Raising a lower bound a few operators at a time: 8 electrons in 6 orbitals of guanidine with the three bonds at C each 8° out of plane, with one electron removed

Guanidine (CH₅N₃, SMILES NC(N)=N, with its heavy atoms numbered from the left), with the three bonds at C each 8° out of plane. Bond lengths in Å: N1–C 1.39; C–N4 1.27. We keep 8 electrons in 6 atom-centred combinations of RHF/6-31G orbitals, and freeze the other 24. They are 1 = sp(N1→C), 2 = sp(C→N1), 3 = sp(N1), 4 = p(C), 5 = p(N4), 6 = sp(N3).

Let a_p and b_p remove an up and a down electron from orbital p, and E_pq = a_p†a_q + b_p†b_q. Then H = Σ h_pq E_pq + ½ Σ (pq|rs) (E_pq E_rs − δ_qr E_ps) is defined by these rounded integrals, with h_pq = h_qp and (pq|rs) = (qp|rs) = (rs|pq). Any others are set to zero. That can drop small repulsion integrals, apart from their mean field, which we add to h. With that and the rounding, this H is only a model of the active space. Energies are in millihartree.
h11 = −3533, h22 = −3264, h33 = −3106, h44 = −2974, h55 = −2298, h66 = −2557, h12 = −557, h13 = −143, h14 = −82, h15 = 10, h23 = −28, h24 = −25, h25 = −11, h26 = 13, h34 = −108, h35 = −12, h36 = 6, h45 = −119, h46 = 96, h56 = 2
(11|11) = 935, (11|22) = 540, (11|33) = 669, (11|44) = 397, (11|55) = 244, (11|66) = 236, (22|22) = 823, (22|33) = 397, (22|44) = 633, (22|55) = 334, (22|66) = 309, (33|33) = 716, (33|44) = 321, (33|55) = 213, (33|66) = 210, (44|44) = 651, (44|55) = 353, (44|66) = 321, (55|55) = 700, (55|66) = 215, (66|66) = 703
(12|12) = 15, (13|13) = 64, (14|14) = 3, (23|23) = 5, (24|24) = 71, (25|25) = 2, (34|34) = 3, (45|45) = 6, (46|46) = 3
(11|12) = 11, (11|13) = 23, (11|14) = 15, (11|24) = 9, (11|25) = −4, (11|26) = −3, (11|35) = 10, (11|36) = −4, (11|45) = −9, (11|46) = 4, (22|12) = 26, (22|13) = 15, (22|14) = 6, (22|23) = −21, (22|25) = −4, (22|26) = −4, (22|35) = 4, (22|45) = −17, (22|46) = 10, (22|56) = −2, (33|12) = −5, (33|13) = 38, (33|14) = 11, (33|15) = 2, (33|23) = 15, (33|24) = 15, (33|25) = −3, (33|35) = 8, (33|36) = −4, (33|45) = −6, (33|46) = 2, (44|12) = 4, (44|13) = 13, (44|23) = −14, (44|24) = −4, (44|26) = −3, (44|34) = −10, (44|35) = 2, (44|45) = −10, (44|46) = 8, (44|56) = −2, (55|12) = −6, (55|13) = 8, (55|23) = −4, (55|24) = 8, (55|34) = −7, (55|35) = 8, (55|45) = −11, (55|46) = 5, (55|56) = −8, (66|13) = 6, (66|23) = −4, (66|24) = 4, (66|34) = −4, (66|36) = −3, (66|45) = −6, (66|46) = 4, (66|56) = −7
(12|13) = 2, (12|14) = 2, (12|23) = −2, (12|34) = 4, (13|14) = 5, (13|15) = 2, (13|23) = 3, (13|24) = 17, (13|25) = −2, (13|34) = 3, (14|23) = 2, (14|24) = 4, (23|24) = 8, (24|25) = −6, (24|26) = 4, (24|46) = −4

Here we take one electron away, and keep the same orbitals and geometry.

E₀ is the lowest energy of this finite-basis H for 7 electrons with total spin 1/2. ⟨H⟩ is linear in the moments γ_pq = ⟨E_pq⟩ and Γ(pq|rs) = ⟨E_pq E_rs⟩ − δ_qr γ_ps, the spin-free one- and two-electron reduced density matrices (RDMs). As H is real, we can take the state to be real, with γ_pq = γ_qp and Γ(pq|rs) = Γ(rs|pq) = Γ(qp|sr). Minimizing ⟨H⟩ over all values of the moments that meet a chosen set of necessary conditions is a semidefinite program, and gives a lower bound (the variational 2-RDM method, or bootstrap).

Our operators are the excitations E_pq, the triplet excitations M_pq = √6 b_p†a_q, the singlet pairs S_pq = b_q a_p + b_p a_q, the triplet pairs T_pq = √6 a_q a_p, the hole pairs S† and T†, and c_p = √2 a_p and c†. The square roots only clear fractions. Averaging a state over all directions of its spin leaves γ and Γ unchanged, so we always do so, for trial states too. Then γ and Γ determine the averages of our operators' products. Normal ordering gives
⟨S_pq†S_rs⟩ = Γ(pr|qs) + Γ(ps|qr)
⟨T_pq†T_rs⟩ = Γ(pr|qs) − Γ(ps|qr)
For holes, add 2δ_pq w_rs + 2δ_rs w_pq − δ_ps w_rq − δ_rq w_ps to each Γ(pq|rs), where w = δ − γ.

The N-representability conditions that we impose are:
- Sum rules, two for the number of electrons and one for the total spin: Σ γ_pp = 7, Σ_r Γ(pq|rr) = 6γ_pq and Σ Γ(pq|qp) = −12.
- Box bounds: 0 ≤ γ_pp ≤ 2, 0 ≤ Γ(pp|qq) ≤ 4, and any other γ is within ±1 and Γ within ±2.
- ⟨A†A⟩ ≥ 0 for each single operator A above.
- The square O†O has ⟨O†O⟩ ≥ 0 for every real combination O of the operators in a chosen basis, so that their moment matrix ⟨A†B⟩ is positive semidefinite. It has a block for each type of operator, and the constant 1 counts as type E. Complete blocks give the P (S, T), Q (S†, T†) and G (E, M) conditions.

This H is small enough to diagonalize, so we do that first. To make a trial state, we take the main kets of the exact lowest state, and optimize and round their amplitudes. This trial state, which we don't normalize, gives an upper bound. In its kets, pq creates the singlet pair a_p†b_q† + a_q†b_p†, pp creates a_p†b_p†, and a lone p creates a_p†.
ψ = 50|12 33 66 5⟩ + 43|11 33 66 5⟩ + 43|22 33 66 5⟩ + 30|11 34 66 5⟩ + 27|12 34 66 5⟩ − 25|12 33 46 5⟩ − 23|11 33 46 5⟩ + 23|12 33 66 4⟩ + 21|11 33 66 4⟩ + 19|11 36 44 5⟩ − 19|11 44 66 3⟩ − 19|22 33 46 5⟩ + 18|22 33 66 4⟩ + 16|12 36 44 5⟩ + 16|22 34 66 5⟩ + 15|11 33 44 6⟩ + 15|12 33 44 6⟩ − 15|12 44 66 3⟩ − 13|11 45 66 3⟩ − 13|11 55 66 3⟩ + 13|12 33 55 6⟩ + 12|11 44 66 5⟩ + 12|12 33 45 6⟩ − 12|12 55 66 3⟩ + 11|11 33 45 6⟩ + 11|11 33 55 6⟩ − 11|12 45 66 3⟩ + 11|22 33 44 6⟩ + 11|22 33 55 6⟩ + 9|22 33 45 6⟩ + 9|22 36 44 5⟩ − 9|22 44 66 3⟩ + 8|12 44 66 5⟩ − 8|22 55 66 3⟩ + 7|11 33 44 5⟩ − 7|11 36 55 4⟩ + 7|12 33 44 5⟩ − 7|22 45 66 3⟩ − 6|12 36 55 4⟩ + 6|22 33 44 5⟩ − 4|22 36 55 4⟩ + 4|22 44 66 5⟩ − 3|11 23 66 5⟩ − 3|11 55 66 4⟩ − 2|11 22 66 5⟩ + 2|11 26 33 5⟩ − 2|11 33 55 4⟩ − 2|12 33 55 4⟩ − 2|12 55 66 4⟩ + 2|13 22 66 5⟩ + 2|13 24 66 5⟩ − 2|14 33 66 5⟩ − 2|22 33 55 4⟩ − 2|33 44 66 5⟩ + 2|33 45 66 2⟩ − |11 24 36 5⟩ − |16 22 33 5⟩ − |16 33 44 5⟩ + |33 45 66 1⟩
Its energy is U ≈ −14359.067, and its correlation energy, counted from the determinant of its most occupied natural orbitals, is 51. The orbitals hold 1.13, 0.87, 1.61, 0.82, 0.93 and 1.64 electrons. By the gap we mean U minus the lower bound, and by a gain or loss a rise or fall of the lower bound. We also solve with complete blocks beforehand, and use that bound and E₀ to judge our progress and decide when to stop.

We start with these operators in the basis:
Complete blocks: E, M, S, T
The bound is then −14384.88.

At each step we look for single operators or small groups that would rule out the current minimizer, and shortlist them, mainly by cheap estimates that use ψ. We try each candidate by solving again, and keep the one that raises the bound most per operator. Those that we show or work through are picked afterwards: the winner, and a sample that favours large gains and violations. Choices are made before rounding, and ties or very near ties are broken arbitrarily. Gains, losses and computed bounds follow from the rounded gaps, so a very small gain or loss shows as zero. Moments, matrix entries, weights and other diagnostics are each rounded from unrounded values, so they can disagree in the last digits, or show as zero when small. Numbers are computed in floating point unless they are called proved. Proved bounds are rounded outwards, and the windows between them come from the printed numbers, as do percentages. By the minimizer we mean the optimal moments, taken near their analytic centre if they aren't unique.

The dual solution is a certificate: it writes ⟨H⟩ as the bound plus nonnegative terms, such as weighted squares. A term's slack is its value in ψ, so the slacks add up to the gap and show where the bound, or ψ, falls short. In a tight certificate, an operator's square can therefore have a large weight only if the operator nearly annihilates ψ. A certificate's split into squares isn't unique, so squares that we quote in different places can come from different splits.

Step 1. The gap is 25.81. We try 14 candidates, and show 9.
Slack in each block or other part of the certificate, leaving out any that rounds to zero: single operators 5.9, E 10.4, M 8.1, S 0.9, T 0.5.
Terms with most slack, taking at most one from each block: the square of E11 + 0.83 E33 + 0.61 E22 − 3.95 + … with weight 341 has 3.7; the square of S66† with weight 122 has 3.1; the square of M44 − 0.91 M54 + 0.61 M11 + 0.58 M55 + … with weight 11 has 2.9.
(a) The minimizer has Γ(66|66) = 1.12 (1.30 in ψ) and Γ(33|33) = 1.14 (1.24 in ψ). For A = S33†, B = S66† and C = S36†,
⟨A†A⟩ = 4 − 4γ33 + 2Γ(33|33) = 0
⟨A†B⟩ = 2Γ(36|36) = −0.04, ⟨B†B⟩ = 4 − 4γ66 + 2Γ(66|66) = 0
⟨A†C⟩ = −2γ36 + 2Γ(33|36) = −0.12, ⟨B†C⟩ = −2γ36 + 2Γ(36|66) = −0.12, ⟨C†C⟩ = 2 − γ33 − γ66 + Γ(33|66) + Γ(36|63) = 0.13
So O = A + B + 0.8C has ⟨O†O⟩ = −0.38, against 0.005 in ψ.
Adding S33†, S36† and S66† gains 7.51.
(b) The minimizer has Γ(33|33) = 1.139 (1.24 in ψ), Γ(33|34) = 0.459 (0.51 in ψ; coefficient 0 in ⟨H⟩), γ33 = 1.569, γ34 = 0.562, γ44 = 0.88, Γ(33|44) = 1.23 and Γ(34|43) = −0.29. For O = S33† + 0.4 S34†,
⟨O†O⟩ = [4 − 4γ33 + 2Γ(33|33)] + 0.16[2 − γ33 − γ44 + Γ(33|44) + Γ(34|43)] + 0.8[2Γ(33|34) − 2γ34] = 0.002 + 0.079 − 0.165 = −0.084, against 0.010 in ψ.
Adding S33† and S34† gains 3.77.
Gains from other candidates: S33†, S34† and S66† → 6.04; S33† and S36† → 2.30; S33† and S46† → 1.64; S36† and S66† → 2.49; S44† and S66† → 3.25; S46† and S66† → 4.18; T12†, T14† and T23† → 0.24.
We keep S33†, S36† and S66†. To see why S33† and S36† go together, note that S33†|12 44 66 5⟩ = −S36†|12 36 44 5⟩. These kets have amplitudes 8 and 16 in ψ, so they cancel in S33† + 0.5 S36†. Its square averages to 0.0022 in ψ, against 0.039 for S33† alone. The new certificate has S36† in the square of S66† + 0.9 S33† + 0.5 S36†, with weight 60.

Step 2. The gap is 18.30. We try 24 candidates, and show 8.
Slack by part: E 8.4, M 6.8, S 1.0, S† 1.6, T 0.5.
Terms with most slack: the square of M54 − 0.69 M44 + 0.67 M43 − 0.53 M46 + … with weight 10 has 2.4; the square of E11 + 0.59 E33 + 0.58 E22 − 3.2 + … with weight 691 has 2.3; the square of S66† + 0.73 S33† + 0.45 S36† with weight 74 has 1.4.
(a) The minimizer has γ55 = 0.97 (0.93 in ψ) and γ45 = 0.50 (0.46 in ψ; coefficient −238 in ⟨H⟩, counting every term with this moment). For A = S55†, B = S45† and C = S34†,
⟨A†A⟩ = 4 − 4γ55 + 2Γ(55|55) = 0.382
⟨A†B⟩ = −2γ45 + 2Γ(45|55) = −0.602, ⟨B†B⟩ = 2 − γ44 − γ55 + Γ(44|55) + Γ(45|54) = 0.931
⟨A†C⟩ = 2Γ(35|45) = −0.010, ⟨B†C⟩ = −γ35 + Γ(34|45) + Γ(35|44) = 0.17, ⟨C†C⟩ = 2 − γ33 − γ44 + Γ(33|44) + Γ(34|43) = 0.48
So O = A + 0.7B − 0.2C has ⟨O†O⟩ = −0.029, against 0.013 in ψ.
Adding S34†, S45† and S55† gains 2.09, and separately they gain 1.43, 0.16 and 0.01.
(b) The minimizer has Γ(33|33) = 1.181 (1.24 in ψ), Γ(33|34) = 0.460 (0.51 in ψ; coefficient 0 in ⟨H⟩), γ33 = 1.586, γ34 = 0.552, γ44 = 0.85, Γ(33|44) = 1.20 and Γ(34|43) = −0.29. For O = S33† + 0.3 S34†,
⟨O†O⟩ = [4 − 4γ33 + 2Γ(33|33)] + 0.09[2 − γ33 − γ44 + Γ(33|44) + Γ(34|43)] + 0.6[2Γ(33|34) − 2γ34] = 0.018 + 0.043 − 0.110 = −0.049, against 0.0025 in ψ.
Adding S34† gains 1.43.
(c) The minimizer has Γ(33|66) = 2.45 (2.57 in ψ) and Γ(36|63) = −1.09 (−1.18 in ψ; coefficient 0 in ⟨H⟩). For A = T36†, B = T34† and C = T46†,
⟨A†A⟩ = 6 − 3γ33 − 3γ66 + Γ(33|66) − Γ(36|63) = 0.020
⟨A†B⟩ = −3γ46 + Γ(33|46) − Γ(34|63) = 0.068, ⟨B†B⟩ = 6 − 3γ33 − 3γ44 + Γ(33|44) − Γ(34|43) = 0.18
⟨A†C⟩ = −3γ34 + Γ(34|66) − Γ(36|64) = −0.054, ⟨B†C⟩ = 3γ36 + Γ(34|46) − Γ(36|44) = 0.07, ⟨C†C⟩ = 6 − 3γ44 − 3γ66 + Γ(44|66) − Γ(46|64) = 0.17
So O = A − 0.4B + 0.4C has ⟨O†O⟩ = −0.044, against 0.0027 in ψ.
Adding T34†, T36† and T46† gains 0.22.
Gains from other candidates: S11† → 0.98; S12† → 0.24; S35†, S45† and S55† → 1.54; S45† and S55† → 0.87; S46† → 1.35.
We keep S34†, which puts a singlet pair into sp(N1) and p(C). Note that S33†|12 44 66 5⟩ = −S34†|12 34 66 5⟩. These kets have amplitudes 8 and 27 in ψ, so they cancel in S33† + 0.3 S34†. Its square averages to 0.0025 in ψ, against 0.039 for S33† alone. The new certificate has S34† in the square of S33† + 0.9 S66† + 0.41 S36† + 0.15 S34†, with weight 56, and its cross terms with S34† supply −35 of the coefficient −216 of γ34 in ⟨H⟩.

In tables, O combines the new operators, and perhaps some already in the basis, so that its square has a negative average at the minimizer.

Step 3. The gap is 16.87. We try 22 candidates, and show 8.
The off-diagonal moments that lower the minimizer's energy most, relative to ψ, are γ45 = 0.51 (0.46 in ψ; coefficient −238 in ⟨H⟩), γ13 = 0.042 (0.027 in ψ; coefficient −286 in ⟨H⟩) and Γ(13|13) = −0.06 (−0.01 in ψ; coefficient 64 in ⟨H⟩).
The minimizer has Γ(33|33) = 1.17 (1.24 in ψ) and γ35 = −0.021 (−0.003 in ψ; coefficient −24 in ⟨H⟩). For A = S33† and B = S35†,
⟨A†A⟩ = 4 − 4γ33 + 2Γ(33|33) = 0.028
⟨A†B⟩ = −2γ35 + 2Γ(33|35) = 0.074, ⟨B†B⟩ = 2 − γ33 − γ55 + Γ(33|55) + Γ(35|53) = 0.08
So O = A − 0.7B has ⟨O†O⟩ = −0.036, against 0.051 in ψ.
Adding S35† gains 0.25.
Other candidates:
add | O | ⟨O†O⟩ | in ψ | gain
S11† | S33† + 0.2 S11† + 0.2 S34† | −0.020 | 0.024 | 1.04
S16† | S66† − 0.6 S33† − 0.1 S16† | −0.0030 | 0.0053 | 0.08
S22† | S33† + 0.2 S34† + 0.1 S22† | −0.0090 | 0.014 | 0.54
S35†, S45†, S55† | S66† + 0.8 S55† + 0.5 S45† − 0.3 S35† | −0.17 | 0.005 | 1.14
S44† | S66† − 0.14 S44† | −0.011 | 0.0050 | 0.33
S45†, S55† | S66† + 0.9 S55† + 0.6 S45† | −0.18 | 0.008 | 0.66
S56† | S66† + 0.5 S56† | −0.020 | 0.027 | 0.25
We keep S11†, which puts a singlet pair into sp(N1→C). The new certificate has S11† in the square of S33† + 0.26 S36† + 0.11 S34† + 0.09 S11† + …, with weight 92, and its cross terms with S11† supply 33 of the coefficient 64 of Γ(13|13) in ⟨H⟩.

Step 4. The gap is 15.83. We try 26 candidates, and show 9.
The minimizer has Γ(66|66) = 1.22 (1.30 in ψ). For A = S66† and B = S56†,
⟨A†A⟩ = 4 − 4γ66 + 2Γ(66|66) = 0.014
⟨A†B⟩ = −2γ56 + 2Γ(56|66) = −0.047, ⟨B†B⟩ = 2 − γ55 − γ66 + Γ(55|66) + Γ(56|65) = 0.083
So O = A + 0.5B has ⟨O†O⟩ = −0.012, against 0.027 in ψ.
Adding S56† gains 0.21.
Other candidates:
add | O | ⟨O†O⟩ | in ψ | gain
S12† | S33† + 0.7 S11† + 0.5 S12† + 0.3 S36† | −0.027 | 0.010 | 0.12
S13† | S66† + 0.3 S36† + 0.2 S13† | −0.0024 | 0.0086 | 0.04
S16† | S66† + 0.3 S36† − 0.1 S16† | −0.0029 | 0.0047 | 0.07
S23† | S33† + 0.4 S36† + 0.1 S11† + 0.1 S23† | −0.0034 | 0.010 | 0.15
S35†, S55† | S66† − 0.8 S35† + 0.4 S55† | −0.10 | 0.006 | 0.49
S45†, S55† | S66† + 0.9 S55† + 0.6 S45† | −0.16 | 0.008 | 0.62
S46† | S66† − 0.2 S46† | −0.013 | 0.0011 | 0.44
T36†, T46†, T56† | T46† + 0.8 T36† + 0.4 T56† | −0.014 | 0.014 | 0.04
We keep S46†, which puts a singlet pair into p(C) and sp(N3). Note that S66†|12 33 44 5⟩ = −S46†|12 33 46 5⟩. These kets have amplitudes 7 and −25 in ψ, so they cancel in S66† − 0.28 S46†. Its square averages to 0.0014 in ψ, against 0.025 for S66† alone. The new certificate has S46† in the square of S66† − 0.13 S33† − 0.12 S46† + 0.04 S36† + …, with weight 116, and its cross terms with S46† supply 54 of the coefficient 192 of γ46 in ⟨H⟩.

Step 5. The gap is 15.39. We try 21 candidates, and show 10.
(a) The minimizer has γ45 = 0.50 (0.46 in ψ; coefficient −238 in ⟨H⟩) and γ55 = 0.958 (0.933 in ψ). For A = S55†, B = S36† and C = S45†,
⟨A†A⟩ = 4 − 4γ55 + 2Γ(55|55) = 0.401
⟨A†B⟩ = 2Γ(35|65) = 0.104, ⟨B†B⟩ = 2 − γ33 − γ66 + Γ(33|66) + Γ(36|63) = 0.16
⟨A†C⟩ = −2γ45 + 2Γ(45|55) = −0.615, ⟨B†C⟩ = Γ(34|65) + Γ(35|64) = 0.02, ⟨C†C⟩ = 2 − γ44 − γ55 + Γ(44|55) + Γ(45|54) = 0.96
So O = A − 0.6B + 0.6C has ⟨O†O⟩ = −0.073, against 0.015 in ψ.
Adding S45† and S55† gains 0.54, and separately they gain 0.05 and 0.11.
(b) The minimizer has γ45 = 0.50 (0.46 in ψ; coefficient −238 in ⟨H⟩) and γ55 = 0.958 (0.933 in ψ). For A = S55†, B = S45†, C = S35† and D = S44†,
⟨A†A⟩ = 4 − 4γ55 + 2Γ(55|55) = 0.401
⟨A†B⟩ = −2γ45 + 2Γ(45|55) = −0.615, ⟨B†B⟩ = 2 − γ44 − γ55 + Γ(44|55) + Γ(45|54) = 0.960
⟨A†C⟩ = −2γ35 + 2Γ(35|55) = 0.146, ⟨B†C⟩ = −γ34 + Γ(34|55) + Γ(35|54) = −0.26, ⟨C†C⟩ = 2 − γ33 − γ55 + Γ(33|55) + Γ(35|53) = 0.08
⟨A†D⟩ = 2Γ(45|45) = 0.156, ⟨B†D⟩ = −2γ45 + 2Γ(44|45) = −0.58, ⟨C†D⟩ = 2Γ(34|54) = 0.26, ⟨D†D⟩ = 4 − 4γ44 + 2Γ(44|44) = 1.13
So O = A + 0.7B − 0.3C + 0.3D has ⟨O†O⟩ = −0.056, against 0.017 in ψ.
Adding S35†, S44†, S45† and S55† gains 1.79.
Gains from other candidates: S16† → 0.11; S22† → 0.11; S23† → 0.15; S26† → 0.05; S35† → 0.17; S35† and S55† → 0.53; S45† → 0.05; T12†, T34†, T45† and T46† → 0.16.
We keep S35†, S44†, S45† and S55†. The operator S44† − 2 S46† puts an electron into the bonding combination of p(C) and sp(N3), φ4 − 2φ6 (where φ_p is orbital p), which already holds 1.92 electrons. So its square averages to only 0.21 in ψ, against 1.3 for S44† alone. The new certificate has S44† in the square of S46† + 0.97 S35† − 0.9 S44† − 0.58 S36† + …, with weight 18, and its cross terms with S44† supply 63 of the coefficient 192 of γ46 in ⟨H⟩.

Step 6. The gap is 13.60. We try 19 candidates, and show 8.
Slack by part: E 6.6, M 4.8, S 0.6, S† 1.6.
add | O | ⟨O†O⟩ | in ψ | gain
S13†, S23† | S13† + 0.7 S23† + 0.7 S33† + 0.7 S55† + 0.5 S45† | −0.077 | 0.010 | 0.34
S14† | S66† − 0.76 S44† + 0.72 S35† + 0.7 S46† − 0.13 S45† − 0.09 S14† | −0.0030 | 0.013 | 0.10
S22† | S35† + 0.7 S46† − 0.65 S44† + 0.4 S11† − 0.3 S22† | −0.0092 | 0.027 | 0.19
S24† | S66† − 0.15 S44† − 0.07 S45† + 0.05 S24† | −0.0016 | 0.0016 | 0.12
S56† | S56† + 0.8 S66† − 0.2 S45† | −0.024 | 0.010 | 0.38
T12†, T13† | T12† + 0.1 T13† | −0.0023 | 0.0030 | 0.02
T12†, T14†, T23† | T12† − 0.2 T23† + 0.1 T14† | −0.0038 | 0.0052 | 0.05
T12†, T23† | T12† − 0.1 T23† | −0.0022 | 0.0048 | 0.02
We keep S56†, which puts a singlet pair into p(N4) and sp(N3). Note that S56†|12 33 44 6⟩ = −0.5 S44†|12 33 66 5⟩. These kets have amplitudes 15 and 50 in ψ, so they cancel in S56† + 0.15 S44†. Its square averages to 0.039 in ψ, against 0.080 for S56† alone. The new certificate has S56† in the square of S56† + 0.4 S66† − 0.28 S33† + 0.19 S44† + …, with weight 27.

Step 7. The gap is 13.22. We try 21 candidates, and show 5.
Gains from some candidates: S13† → 0.07; S13† and S23† → 0.32; S13†, S23† and S26† → 0.37; S16† and S26† → 0.14; T12†, T14† and T23† → 0.05.
A larger group can help where its members can't. So when progress is slow, we may also add many of a block's operators at once, and repeatedly drop those that the certificate needs least. Of the groups along the way that are small enough for one step (never over 14) and keep over 15% of the gain that the pruning starts with, we take the one that gains most per operator. Blocks that are hardly violated or lack fewer than four operators are left out. A dash means that the operators added gain too little to be worth pruning, or that pruning left no such group.
block | lowest eigenvalue if complete | missing operators | gain from all | group left by pruning | its gain | per operator
S† | −0.038 | 10 | 1.29 | S12†, S13†, S22†, S23† | 0.84 | 0.21
T† | −0.0084 | 15 | 0.24 | – | – | –
We keep S12†, S13†, S22† and S23†.

With 15 operators added, the bound is −14371.45 and the gap is 12.38. We stop here, because little is left to gain in this way.

Gains from completing one block: S† → 0.45; T† → 0.56.
Completing every block, which gives all of P, Q and G, would leave a gap of 11.19. Adding the T1 and T2 conditions as well, ⟨O†O + OO†⟩ ≥ 0 for every cubic O, would leave 4.14.

To see which of the first 6 choices still matter, we take each out of the final basis in turn:
operators | gain when added | loss if removed now
S33†, S36†, S66† | 7.51 | 10.87
S34† | 1.43 | 0.44
S11† | 1.04 | 0.55
S46† | 0.44 | 0.87
S35†, S44†, S45†, S55† | 1.79 | 2.27
S56† | 0.38 | 0.34

The sum-of-squares certificate for the conditions that we chose, rounded to rational numbers and verified in exact arithmetic, proves E₀ ≥ −14371.46. These are some of its main squares:
weight | operator | slack
832 | E11 + 0.45 E33 + 0.39 E22 − 2.59 + … | 1.3
313 | E22 + 0.53 E44 + 0.5 E12 − 2.21 + … | 0.6
123 | M11 − 0.42 M12 + 0.35 M22 + 0.35 M21 + … | 0.9
101 | E44 + 0.66 E66 + 0.47 E33 − 2.58 + … | 0.6
41 | S12† + 0.62 S11† + 0.55 S22† + 0.14 S44† + … | 0.1
25 | M22 + 0.8 M12 − 0.41 M21 + 0.24 M54 + … | 0.6
The operator M11 + 0.9 M21 puts an electron into the bonding combination of sp(N1→C) and sp(C→N1), φ1 + 0.9φ2, which already holds 1.98 electrons. So its square averages to only 0.051 in ψ, against 1.7 for M11 alone.

With the trial state, we have proved −14371.46 ≤ E₀ ≤ −14359.06, a window of 12.40, or 24% of ψ's correlation energy. Our earlier diagonalization gave E₀ ≈ −14361.94, so the lower bound is off by 9.52 and the upper by 2.88.